BH₂⁵⁺ as an unsymmetric line: a lower bound from the local energy of a Jastrow function, built term by term from a shortlist

Two electrons move around these fixed nuclei, with positions (x, y, z) in bohr:
  1: charge 5 at (0, 0, 0.001)
  2: charge 1 at (0, 0, 0.241)
  3: charge 1 at (0, 0, −0.335)
E is the ground-state energy. In atomic units, without the constant repulsion between the nuclei, H = −∇²/2 + V, where ∇ acts on the coordinates of both electrons, u is the distance between them, and V is 1/u plus the sum over electrons and nuclei of −(charge)/(distance). Write Δ for ∇².
A variational calculation with many Gaussians gives −34.148, a little above E (computed). The task is to prove a lower bound without a basis set.

Terms that are alike share a coefficient, and are written as sums:
  Σ is over all the nuclei
  Σ_A is over nucleus 1
  Σ_B is over nucleus 2
  Σ_C is over nucleus 3
  Σ_K is over the pair (1, 2), 0.24 apart
  Σ_L is over the pair (1, 3), 0.34 apart
  Σ_M is over the pair (2, 3), 0.58 apart
Inside a sum, a is an electron's distance from the first nucleus and b from the second. So |∇a| = 1 and Δa = 2/a, and c = ∇a·∇b is the cosine of the angle between the directions to the two nuclei. Also r² = x² + y² + z². A term for one electron stands for its sum over both.
Terms for both electrons depend on u and, inside a sum, on the electrons' distances a₁ and a₂ from the nucleus, on Hylleraas's coordinates s = a₁ + a₂ and t = a₁ − a₂, and on the scalar product h of their positions measured from it. In those terms p = a₁a₂, and c is instead h/p, the cosine of the angle between the electrons. Then
  |∇s|² = 2, |∇t|² = 2, |∇u|² = 2, |∇h|² = (s² + t²)/2, ∇s·∇t = 0, ∇s·∇u = s(1 − c)/u, ∇s·∇h = sc, ∇t·∇u = t(1 + c)/u, ∇t·∇h = −tc, ∇u·∇h = −u, Δs = 2s/p, Δt = −2t/p, Δu = 4/u, Δh = 0.

The local energy of φ = exp(−S) is
  W = Hφ/φ = V + ΔS/2 − |∇S|²/2.
For any state ψ, integration by parts gives ⟨ψ|H − W|ψ⟩ = ∫|∇ψ − ψ∇φ/φ|²/2 ≥ 0, so E ≥ inf W (Barta's inequality). Here S must be finite inside the region. It may have cusps, but no kink across a surface, which would add a delta function to W. W is concave in the coefficients of S, so optimizing them is a convex problem with one constraint for each configuration, and only a few constraints are active. Adding a multiple of f to S changes W at the rate Δf/2 − ∇S·∇f. It can raise the best bound by at most its coefficient times the sum of these rates, weighted by the active constraints' Lagrange multipliers. Limits are for ε → 0⁺. Where W diverges, the constraint is that its leading coefficient is not negative, and the rates are those of that coefficient. The rates use the printed coefficients. Multipliers and optimized values are only computed. The multipliers add up to 1, apart from those where W diverges, and negligible ones are left out. “Proved” means that W ≥ the bound was verified for all configurations by interval arithmetic on boxes, with 1/r as a coordinate far away, and with each pole bounded through its coefficient. In six dimensions that is costly, so only the last S is proved. To keep it affordable, the optimization holds the coefficient of each pole at a nucleus above 0.06, and that of 1/u above 0.15. The proved bound is rounded down, and the gaps and the final percentage come from the printed energies.

Start with S = α Σ_A(a) + β Σ_B(a) + γ Σ_C(a), a product of orbitals on all the nuclei. W's poles at the nuclei must not be negative, so α ≥ 5, β ≥ 1 and γ ≥ 1. But far away all the ∇a are parallel, so |∇S|² tends to at least 98, and the best bound is only −49. S needs each cusp only near its own nucleus.

The first new term comes from a scan of logarithms and reciprocals of sums over the nuclei, with constants sized from the charges and the variational calculation. Every candidate in turn is added, with all the coefficients roughly optimized, and one is picked by how much of the gap to the computed E it closes, with a penalty for its length. The other candidates shown are sampled afterwards, favouring those that gain, but leaving out any that beat it or nearly tie.

Round 1. About 160 candidates are tried for a term δf, including these:
  f = ln(Σ(exp(−2.5a))), for which, with m for the sum, ∇m = Σ((−2.5 exp(−2.5a))∇a), Δm = Σ((6.25 − 5/a) exp(−2.5a)) and Δf = Δm/m − |∇m|²/m².
  f = ln(5 Σ_A(exp(−4a)) + Σ_B(exp(−4a)) + Σ_C(exp(−4a))).
  f = ln(Σ_A(exp(−2.5a)) + 0.7 Σ_B(exp(−2.5a)) + Σ_C(exp(−2.5a))).
  f = ln(0.03 Σ_A(exp(−4a)) + Σ_B(exp(−4a)) + Σ_C(exp(−4a))).
  f = ln(Σ_A(exp(−10a)) + Σ_B(exp(−10a)) + 0.7 Σ_C(exp(−10a))).
With all the coefficients optimized again:
  f | best δ | bound
  ln(Σ(exp(−2.5a))) | −0.86 | −36.6
  ln(5 Σ_A(exp(−4a)) + Σ_B(exp(−4a)) + Σ_C(exp(−4a))) | −0.68 | −35.9
  ln(Σ_A(exp(−2.5a)) + 0.7 Σ_B(exp(−2.5a)) + Σ_C(exp(−2.5a))) | −0.93 | −36.7
  ln(0.03 Σ_A(exp(−4a)) + Σ_B(exp(−4a)) + Σ_C(exp(−4a))) | −0.38 | −38.5
  ln(Σ_A(exp(−10a)) + Σ_B(exp(−10a)) + 0.7 Σ_C(exp(−10a))) | −0.083 | −36.6
Keep ln(5 Σ_A(exp(−4a)) + Σ_B(exp(−4a)) + Σ_C(exp(−4a))), so that S = α Σ_A(a) + β Σ_B(a) + γ Σ_C(a) + δ ln(5 Σ_A(exp(−4a)) + Σ_B(exp(−4a)) + Σ_C(exp(−4a))).
Refined further, the optimum has δ ≈ −0.664, γ ≈ 0.112, β ≈ 0.198 and α ≈ 2.71, and before rounding gives inf W ≈ −35.95 (computed), which leaves a gap of 1.8 to the computed E.
At the optimum, the active constraints are:
  (1) electron 1 at (−0.18, 0, 0.17), 0.19 from nucleus 2; electron 2 at (0.2, 0, −0.17), 0.26 from nuclei 1 and 3; u ≈ 0.51: multiplier 1
  (2) electron 1 at (ε, 0, 0.001), on nucleus 1; electron 2 at (0.99, 0, 0.95), 1.2 from nucleus 2; u ≈ 1.4: εW → α − 3.54δ − 5 (to three digits), multiplier 2.6

Later terms often gain nothing until others are there, so a larger search, which is not shown, first makes a shortlist. From about 290 simple terms, sized in the same way, it adds many to S, picking each to reduce the mean square of W's shortfall below a goal near the computed E. It then drops the least useful of them until eight are left, and repeats the adding and dropping twice more.
The later rounds go back to the S of round 1, and only decide in what order to add these terms, and when to stop. Each optimizes roughly with every unused one, then fully with the three that look best, and keeps the best of those. Their pairs are tried too, and the best pair is kept instead if it does clearly better and none of the three gains much alone. Only then are the pairs shown, without near-ties. A few other terms are drawn at random for comparison. They are never kept, and are left out if they nearly tie with the best of the three, or beat it.

Round 2. The shortlist has eight candidates for a term ηf, and these look best:
  f = u/(0.3 + u), Δf = 4/(u(0.3 + u)) − 8/(0.3 + u)² + 4u/(0.3 + u)³.
  f = Σ_K(ab/(a + b)), Δf = Σ_K(2a/(b(a + b)) + 2b/(a(a + b)) + 2c/(a + b) − 2a(2 + c)/(a + b)² − 2b(2 + c)/(a + b)² + 4ab(1 + c)/(a + b)³).
  f = u/(0.5 + u), Δf = 4/(u(0.5 + u)) − 8/(0.5 + u)² + 4u/(0.5 + u)³.
Another, for comparison:
  f = ln(Σ_A(exp(−10a)) + 5 Σ_B(exp(−10a)) + Σ_C(exp(−10a))).
With all the coefficients optimized again:
  f | rates at (1), (2) | weighted sum | best η | bound
  u/(0.3 + u) | −4.1, 0 | −4.1 | −0.13 | −35.43
  Σ_K(ab/(a + b)) | −1.2, 1.0 | 1.4 | 0.15 | −35.77
  u/(0.5 + u) | −4.2, 0 | −4.2 | −0.21 | −35.25
  ln(Σ_A(exp(−10a)) + 5 Σ_B(exp(−10a)) + Σ_C(exp(−10a))) | 11, −6.7 | −6.4 | −0.0053 | −35.93
Keep u/(0.5 + u), so that S = α Σ_A(a) + β Σ_B(a) + γ Σ_C(a) + δ ln(5 Σ_A(exp(−4a)) + Σ_B(exp(−4a)) + Σ_C(exp(−4a))) + ηu/(0.5 + u).
Refined further, the optimum has η ≈ −0.213, δ ≈ −0.696, γ ≈ 0.0653, β ≈ 0.136 and α ≈ 2.59, and before rounding gives inf W ≈ −35.26 (computed), which leaves a gap of 1.1.
At the optimum, the active constraints are:
  (1) electron 1 at (0.05, 0, −0.1), 0.11 from nucleus 1; electron 2 at (1.05, 0, −0.64), 1.1 from nucleus 3; u ≈ 1.1: multiplier 0.55
  (2) electron 1 at (0.06, 0, 0.12), 0.13 from nucleus 1; electron 2 at (1.44, 0, 0.53), 1.5 from nuclei 1 and 2; u ≈ 1.4: multiplier 0.35
  (3) electron 1 at (−0.08, 0, 0.17), 0.11 from nucleus 2; electron 2 at (0.12, 0, −0.19), 0.19 from nucleus 3; u ≈ 0.41: multiplier 0.1
  (4) electron 1 at (ε, 0, 0.001), on nucleus 1; electron 2 at (0.21, 0, −0.01), 0.21 from nucleus 1; u ≈ 0.21: εW → α − 3.54δ − 5 (to three digits), multiplier 1.1
  (5) electron 1 at (ε, 0, 0.241), on nucleus 2; electron 2 at (0.04, 0, −0.18), 0.16 from nucleus 3; u ≈ 0.42: εW → β − 1.33δ − 1 (to three digits), multiplier 0.97
  (6) electron 1 at (0.3, 0, −0.1), 0.32 from nucleus 1; electron 2 at (0.3 + 0.1ε, −0.8ε, −0.1 − 0.6ε), 0.32 from nucleus 1; u → 0: εW → 3.98η + 0.995 (to three digits), multiplier 0.14

Round 3. The shortlist has seven candidates for a term ζf, and these look best:
  f = Σ_K(ab/(a + b)).
  f = Σ_M(a/(0.5 + b)), Δf = Σ_M(2/(a(0.5 + b)) − 2a/(b(0.5 + b)²) − 2c/(0.5 + b)² + 2a/(0.5 + b)³).
  f = Σ_A(t²/((0.3 + s)(0.3 + u))).
Others, for comparison:
  f = ln(Σ_A(exp(−6a)) + Σ_B(exp(−6a)) + 0.2 Σ_C(exp(−6a))).
  f = Σ_B(h²/(0.5 + s)⁴), Δf = Σ_B((s² + t²)/(0.5 + s)⁴ − 8h²s/(p(0.5 + s)⁵) − 16hsc/(0.5 + s)⁵ + 40h²/(0.5 + s)⁶).
With all the coefficients optimized again:
  f | rates at (1), (2), (3), (4), (5), (6) | weighted sum | best ζ | bound
  Σ_K(ab/(a + b)) | −0.86, −2.2, 1.3, 1.0, 1.0, 0 | 0.96 | 0.10 | −35.21
  Σ_M(a/(0.5 + b)) | −5.5, 11, 4.2, 0, 0.93, 0 | 2.1 | 0.072 | −35.18
  Σ_A(t²/((0.3 + s)(0.3 + u))) | −7.4, −5.0, 3.8, −1.9, 0, 0 | −7.5 | −0.018 | −35.20
  ln(Σ_A(exp(−6a)) + Σ_B(exp(−6a)) + 0.2 Σ_C(exp(−6a))) | 14, 6.3, −23, −4.7, −4.8, 0 | −2.2 | −0.026 | −35.23
  Σ_B(h²/(0.5 + s)⁴) | −0.12, 0.081, 0.20, 0, 0, 0 | −0.018 | no gain (meaning under about 1% of what is left to gain)
Some pairs, as ζf + κg:
  f | g | best ζ, κ | bound
  Σ_A(t²/((0.3 + s)(0.3 + u))) | Σ_K(ab/(a + b)) | −0.018, 0.11 | −35.13
  Σ_M(a/(0.5 + b)) | Σ_A(t²/((0.3 + s)(0.3 + u))) | 0.058, −0.0090 | −35.17
  Σ_M(a/(0.5 + b)) | Σ_K(ab/(a + b)) | 0.060, 0.060 | −35.16
Keep Σ_A(t²/((0.3 + s)(0.3 + u))) and Σ_K(ab/(a + b)), so that S = α Σ_A(a) + β Σ_B(a) + γ Σ_C(a) + δ ln(5 Σ_A(exp(−4a)) + Σ_B(exp(−4a)) + Σ_C(exp(−4a))) + ηu/(0.5 + u) + ζ Σ_A(t²/((0.3 + s)(0.3 + u))) + κ Σ_K(ab/(a + b)).
Refined further, the optimum has κ ≈ 0.113, ζ ≈ −0.0183, η ≈ −0.213, δ ≈ −0.565, γ ≈ 0.12, β ≈ 0.218 and α ≈ 2.94, and before rounding gives inf W ≈ −35.13 (computed), which leaves a gap of 0.98.
At the optimum, the active constraints are:
  (1) electron 1 at (0.126, 0, 0.2), 0.13 from nucleus 2; electron 2 at (−0.116, 0.001, −0.216), 0.17 from nucleus 3; u ≈ 0.48: multiplier 0.36
  (2) electron 1 at (−0.06, 0, 0.08), 0.099 from nucleus 1; electron 2 at (5.9, 0, −4.1), 7.0 from nucleus 3; u ≈ 7.3: multiplier 0.35
  (3) electron 1 at (−0.05, 0, −0.1), 0.11 from nucleus 1; electron 2 at (4.7, 0, 0.5), 4.7 from nuclei 1 and 2; u ≈ 4.8: multiplier 0.18
  (4) electron 1 at (0.05, 0, −0.11), 0.12 from nucleus 1; electron 2 at (2.3, 0, −1.1), 2.4 from nucleus 3; u ≈ 2.5: multiplier 0.11
  (5) electron 1 at (ε, 0, 0.001), on nucleus 1; electron 2 at (1/ε, 0, −0.1/ε), far away: εW → α − 3.54δ + κ − 5 (to three digits), multiplier 1.1
  (6) electron 1 at (0.3, 0, −0.1), 0.32 from nucleus 1; electron 2 at (0.3 + 0.1ε, −0.8ε, −0.1 − 0.6ε), 0.32 from nucleus 1; u → 0: εW → 3.98η + 0.995 (to three digits), multiplier 0.37

Round 4. The shortlist has five candidates for a term νf, and these look best:
  f = ln(Σ(1/(0.2 + a²))), for which, with m for the sum, ∇m = Σ((−2a/(0.2 + a²)²)∇a), Δm = Σ(8a²/(0.2 + a²)³ − 6/(0.2 + a²)²) and Δf = Δm/m − |∇m|²/m².
  f = u/(0.3 + u).
  f = Σ_L(ln(0.01 + ab)), Δf = Σ_L(2a/(b(0.01 + ab)) + 2b/(a(0.01 + ab)) + 2c/(0.01 + ab) − a²/(0.01 + ab)² − b²/(0.01 + ab)² − 2abc/(0.01 + ab)²).
Another, for comparison:
  f = Σ_A(u²/(1 + s)), Δf = Σ_A(12/(1 + s) − 4s(1 − c)/(1 + s)² − 2su²/(p(1 + s)²) + 4u²/(1 + s)³).
With all the coefficients optimized again:
  f | rates at (1), (2), (3), (4), (5), (6) | weighted sum | best ν | bound
  ln(Σ(1/(0.2 + a²))) | −7.0, −6.1, −4.6, −2.6, 0, 0 | −5.8 | −0.038 | −35.02
  u/(0.3 + u) | −3.9, −0.053, −0.097, −0.068, 0, 6.6 | 0.99 | 0.12 | −35.07
  Σ_L(ln(0.01 + ab)) | −2.1, 6.7, 16, 13, 34, 0 | 43 | 0.0087 | −35.08
  Σ_A(u²/(1 + s)) | −2.8, −17, −12, 0.23, −1.0, 0 | −10 | −0.023 | −35.11
Keep ln(Σ(1/(0.2 + a²))), so that S = α Σ_A(a) + β Σ_B(a) + γ Σ_C(a) + δ ln(5 Σ_A(exp(−4a)) + Σ_B(exp(−4a)) + Σ_C(exp(−4a))) + ηu/(0.5 + u) + ζ Σ_A(t²/((0.3 + s)(0.3 + u))) + κ Σ_K(ab/(a + b)) + ν ln(Σ(1/(0.2 + a²))).
Refined further, the optimum has ν ≈ −0.0359, κ ≈ 0.151, ζ ≈ −0.0395, η ≈ −0.213, δ ≈ −0.577, γ ≈ 0.0992, β ≈ 0.199 and α ≈ 2.86, and before rounding gives inf W ≈ −35.02 (computed), which leaves a gap of 0.87.
At the optimum, the active constraints are:
  (1) electron 1 at (−0.08, 0, 0.1), 0.13 from nucleus 1; electron 2 at (0.61, 0, −0.47), 0.62 from nucleus 3; u ≈ 0.89: multiplier 0.38
  (2) electron 1 at (−0.09, 0, −0.12), 0.15 from nucleus 1; electron 2 at (0.89, 0, −0.09), 0.89 from nucleus 1; u ≈ 0.98: multiplier 0.33
  (3) electron 1 at (0.13, 0, 0.15), 0.16 from nucleus 2; electron 2 at (−0.16, 0, −0.22), 0.20 from nucleus 3; u ≈ 0.47: multiplier 0.29
  (4) electron 1 at (ε, 0, 0.001), on nucleus 1; electron 2 at (1/ε, 0, −0.2/ε), far away: εW → α − 3.54δ + κ − 5 (to three digits), multiplier 1.6
  (5) electron 1 at (0.3, 0, −0.1), 0.32 from nucleus 1; electron 2 at (0.3 + 0.1ε, −0.8ε, −0.1 − 0.6ε), 0.32 from nucleus 1; u → 0: εW → 3.98η + 0.995 (to three digits), multiplier 0.67
  (6) electron 1 at (ε, 0, −0.335), on nucleus 3; electron 2 at (0.68, 0, 0.55), 0.75 from nucleus 2; u ≈ 1.1: εW → γ − 1.66δ − 1 (to three digits), multiplier 0.4

Round 5. The shortlist has four candidates for a term τf, and these look best:
  f = Σ_L(ln(0.01 + ab)).
  f = u/(0.3 + u).
  f = Σ_M(a/(0.5 + b)).
Others, for comparison:
  f = Σ_A(h/(1 + s)), Δf = Σ_A(−2hs/(p(1 + s)²) − 2sc/(1 + s)² + 4h/(1 + s)³).
  f = Σ(u²/(1 + s)³), Δf = Σ(12/(1 + s)³ − 12s(1 − c)/(1 + s)⁴ − 6su²/(p(1 + s)⁴) + 24u²/(1 + s)⁵).
  f = Σ_K(1/(a² + b²)), Δf = Σ_K(−12/(a² + b²)² + 8a²/(a² + b²)³ + 8b²/(a² + b²)³ + 16abc/(a² + b²)³).
With all the coefficients optimized again:
  f | rates at (1), (2), (3), (4), (5), (6) | weighted sum | best τ | bound
  Σ_L(ln(0.01 + ab)) | −18, −0.98, −12, 34, 0, 34 | 57 | 0.0024 | −34.93
  u/(0.3 + u) | −2.0, −1.5, −4.1, 0, 6.6, 0 | 2.0 | 0.21 | −34.79
  Σ_M(a/(0.5 + b)) | 8.17, −5.94, −0.148, 0, 0, −2.30 | 0.18 | no gain
  Σ_A(h/(1 + s)) | 2.5, 1.5, 1.7, 0, 0, 0 | 1.9 | 0.061 | −34.96
  Σ(u²/(1 + s)³) | −4.7, −3.0, −3.8, 0, 0, −0.19 | −4.0 | −0.056 | −34.89
  Σ_K(1/(a² + b²)) | −1500, 220, 250, 0, 0, 0 | −420 | no gain
Keep u/(0.3 + u), so that S = α Σ_A(a) + β Σ_B(a) + γ Σ_C(a) + δ ln(5 Σ_A(exp(−4a)) + Σ_B(exp(−4a)) + Σ_C(exp(−4a))) + ηu/(0.5 + u) + ζ Σ_A(t²/((0.3 + s)(0.3 + u))) + κ Σ_K(ab/(a + b)) + ν ln(Σ(1/(0.2 + a²))) + τu/(0.3 + u).
Refined further, the optimum has τ ≈ 0.209, ν ≈ −0.0681, κ ≈ 0.159, ζ ≈ −0.0881, η ≈ −0.516, δ ≈ −0.582, γ ≈ 0.091, β ≈ 0.175 and α ≈ 2.84, and before rounding gives inf W ≈ −34.79 (computed), which leaves a gap of 0.64.
At the optimum, the active constraints are:
  (1) electron 1 at (0.09, 0, 0.12), 0.15 from nuclei 1 and 2; electron 2 at (−0.2, 0, −1.09), 0.78 from nucleus 3; u ≈ 1.2: multiplier 0.31
  (2) electron 1 at (−0.17, 0, −0.09), 0.19 from nucleus 1; electron 2 at (0.79, 0, −0.25), 0.79 from nucleus 3; u ≈ 0.97: multiplier 0.24
  (3) electron 1 at (0.13, 0, −0.04), 0.14 from nucleus 1; electron 2 at (0.28, 0, −0.19), 0.32 from nucleus 3; u ≈ 0.21: multiplier 0.23
  (4) electron 1 at (0.08, 0, 0.13), 0.14 from nucleus 2; electron 2 at (0.12, 0, −0.19), 0.19 from nucleus 3; u ≈ 0.32: multiplier 0.22
  (5) electron 1 at (ε, 0, 0.001), on nucleus 1; electron 2 at (1/ε, 0, −0.2/ε), far away: εW → α − 3.54δ + κ − 5 (to three digits), multiplier 1.6
  (6) electron 1 at (ε, 0, −0.335), on nucleus 3; electron 2 at (0.68, 0, 0.55), 0.75 from nucleus 2; u ≈ 1.1: εW → γ − 1.66δ − 1 (to three digits), multiplier 0.5

Round 6. The shortlist has three candidates for a term ξf:
  f = Σ_M(a/(0.5 + b)).
  f = Σ_L(ln(0.01 + ab)).
  f = Σ_A(t²/(0.5 + s)³), Δf = Σ_A(4/(0.5 + s)³ − 4t²/(p(0.5 + s)³) − 6st²/(p(0.5 + s)⁴) + 24t²/(0.5 + s)⁵).
Another, for comparison:
  f = Σ_A(u³/(0.2 + s)³), Δf = Σ_A(24u/(0.2 + s)³ − 18su(1 − c)/(0.2 + s)⁴ − 6su³/(p(0.2 + s)⁴) + 24u³/(0.2 + s)⁵).
With all the coefficients optimized again:
  f | rates at (1), (2), (3), (4), (5), (6) | weighted sum | best ξ | bound
  Σ_M(a/(0.5 + b)) | 8.8, −3.3, −3.1, 3.4, 0, −2.3 | 0.82 | no gain
  Σ_L(ln(0.01 + ab)) | −21, −18, −15, 0.47, 34, 34 | 57 | 0.0029 | −34.68
  Σ_A(t²/(0.5 + s)³) | −0.45, 0.64, 1.1, 2.5, 0, 0 | 0.82 | 0.14 | −34.71
  Σ_A(u³/(0.2 + s)³) | −8.7, −6.0, 9.0, −1.0, 0, 0 | −2.3 | no gain
Keep Σ_L(ln(0.01 + ab)), so that S = α Σ_A(a) + β Σ_B(a) + γ Σ_C(a) + δ ln(5 Σ_A(exp(−4a)) + Σ_B(exp(−4a)) + Σ_C(exp(−4a))) + ηu/(0.5 + u) + ζ Σ_A(t²/((0.3 + s)(0.3 + u))) + κ Σ_K(ab/(a + b)) + ν ln(Σ(1/(0.2 + a²))) + τu/(0.3 + u) + ξ Σ_L(ln(0.01 + ab)).
Refined further, the optimum has ξ ≈ 0.00301, τ ≈ 0.229, ν ≈ −0.095, κ ≈ 0.177, ζ ≈ −0.0952, η ≈ −0.527, δ ≈ −0.512, γ ≈ 0.107, β ≈ 0.204 and α ≈ 2.98, and before rounding gives inf W ≈ −34.68 (computed), which leaves a gap of 0.53.
At the optimum, the active constraints with the largest multipliers, apart from those where W diverges, are:
  (1) electron 1 at (0.16, 0, 0.01), 0.16 from nucleus 1; electron 2 at (−0.56, 0, −0.34), 0.56 from nucleus 3; u ≈ 0.80: multiplier 0.41
  (2) electron 1 at (0.114, 0.001, −0.008), 0.11 from nucleus 1; electron 2 at (0.169, 0, −0.206), 0.21 from nucleus 3; u ≈ 0.21: multiplier 0.22
  (3) electron 1 at (0.09, 0, 0.11), 0.14 from nucleus 1; electron 2 at (−0.08, 0, −0.9), 0.57 from nucleus 3; u ≈ 1.0: multiplier 0.14
  (4) electron 1 at (0.12, 0, −0.01), 0.12 from nucleus 1; electron 2 at (0.28, 0, −0.19), 0.32 from nucleus 3; u ≈ 0.24: multiplier 0.09

Round 7. The shortlist has two candidates for a term θf:
  f = Σ_A(t²/(0.5 + s)³).
  f = Σ_M(a/(0.5 + b)).
Others, for comparison:
  f = Σ_K(a/(0.05 + b)), Δf = Σ_K(2/(a(0.05 + b)) − 2a/(b(0.05 + b)²) − 2c/(0.05 + b)² + 2a/(0.05 + b)³).
  f = Σ_L(ln(0.05 + (a − b)²)), Δf = Σ_L(4(a − b)/(a(0.05 + (a − b)²)) − 4(a − b)/(b(0.05 + (a − b)²)) + 4(1 − c)/(0.05 + (a − b)²) + 8(a − b)²(c − 1)/(0.05 + (a − b)²)²).
With all the coefficients optimized again:
  f | best θ | bound
  Σ_A(t²/(0.5 + s)³) | 0.12 | −34.65
  Σ_M(a/(0.5 + b)) | 0.081 | −34.63
  Σ_K(a/(0.05 + b)) | −0.0012 | −34.66
  Σ_L(ln(0.05 + (a − b)²)) | no gain
One pair, as θf + ωg:
  f | g | best θ, ω | bound
  Σ_M(a/(0.5 + b)) | Σ_A(t²/(0.5 + s)³) | 0.11, 0.16 | −34.51
Keep Σ_M(a/(0.5 + b)) and Σ_A(t²/(0.5 + s)³), so that S = α Σ_A(a) + β Σ_B(a) + γ Σ_C(a) + δ ln(5 Σ_A(exp(−4a)) + Σ_B(exp(−4a)) + Σ_C(exp(−4a))) + ηu/(0.5 + u) + ζ Σ_A(t²/((0.3 + s)(0.3 + u))) + κ Σ_K(ab/(a + b)) + ν ln(Σ(1/(0.2 + a²))) + τu/(0.3 + u) + ξ Σ_L(ln(0.01 + ab)) + θ Σ_M(a/(0.5 + b)) + ω Σ_A(t²/(0.5 + s)³).
Refined further, the optimum has ω ≈ 0.158, θ ≈ 0.113, ξ ≈ 0.00535, τ ≈ 0.296, ν ≈ −0.0773, κ ≈ 0.071, ζ ≈ −0.142, η ≈ −0.625, δ ≈ −0.598, γ ≈ 0.174, β ≈ 0.0902 and α ≈ 2.73, and before rounding gives inf W ≈ −34.51 (computed), which leaves a gap of 0.36.

With the coefficients rounded one at a time, optimizing the rest again, and with room left for the interval arithmetic,
  S = 2.735 Σ_A(a) + 0.1 Σ_B(a) + 0.176 Σ_C(a) − 0.6 ln(5 Σ_A(exp(−4a)) + Σ_B(exp(−4a)) + Σ_C(exp(−4a))) − 0.63u/(0.5 + u) − 0.14 Σ_A(t²/((0.3 + s)(0.3 + u))) + 0.07 Σ_K(ab/(a + b)) − 0.07 ln(Σ(1/(0.2 + a²))) + 0.3u/(0.3 + u) + 0.005 Σ_L(ln(0.01 + ab)) + 0.11 Σ_M(a/(0.5 + b)) + 0.16 Σ_A(t²/(0.5 + s)³)
is proved to give E ≥ −34.55. Without the electrons' repulsion the energy would be −37.43 (computed), so the bound recovers about 88% of what the repulsion adds.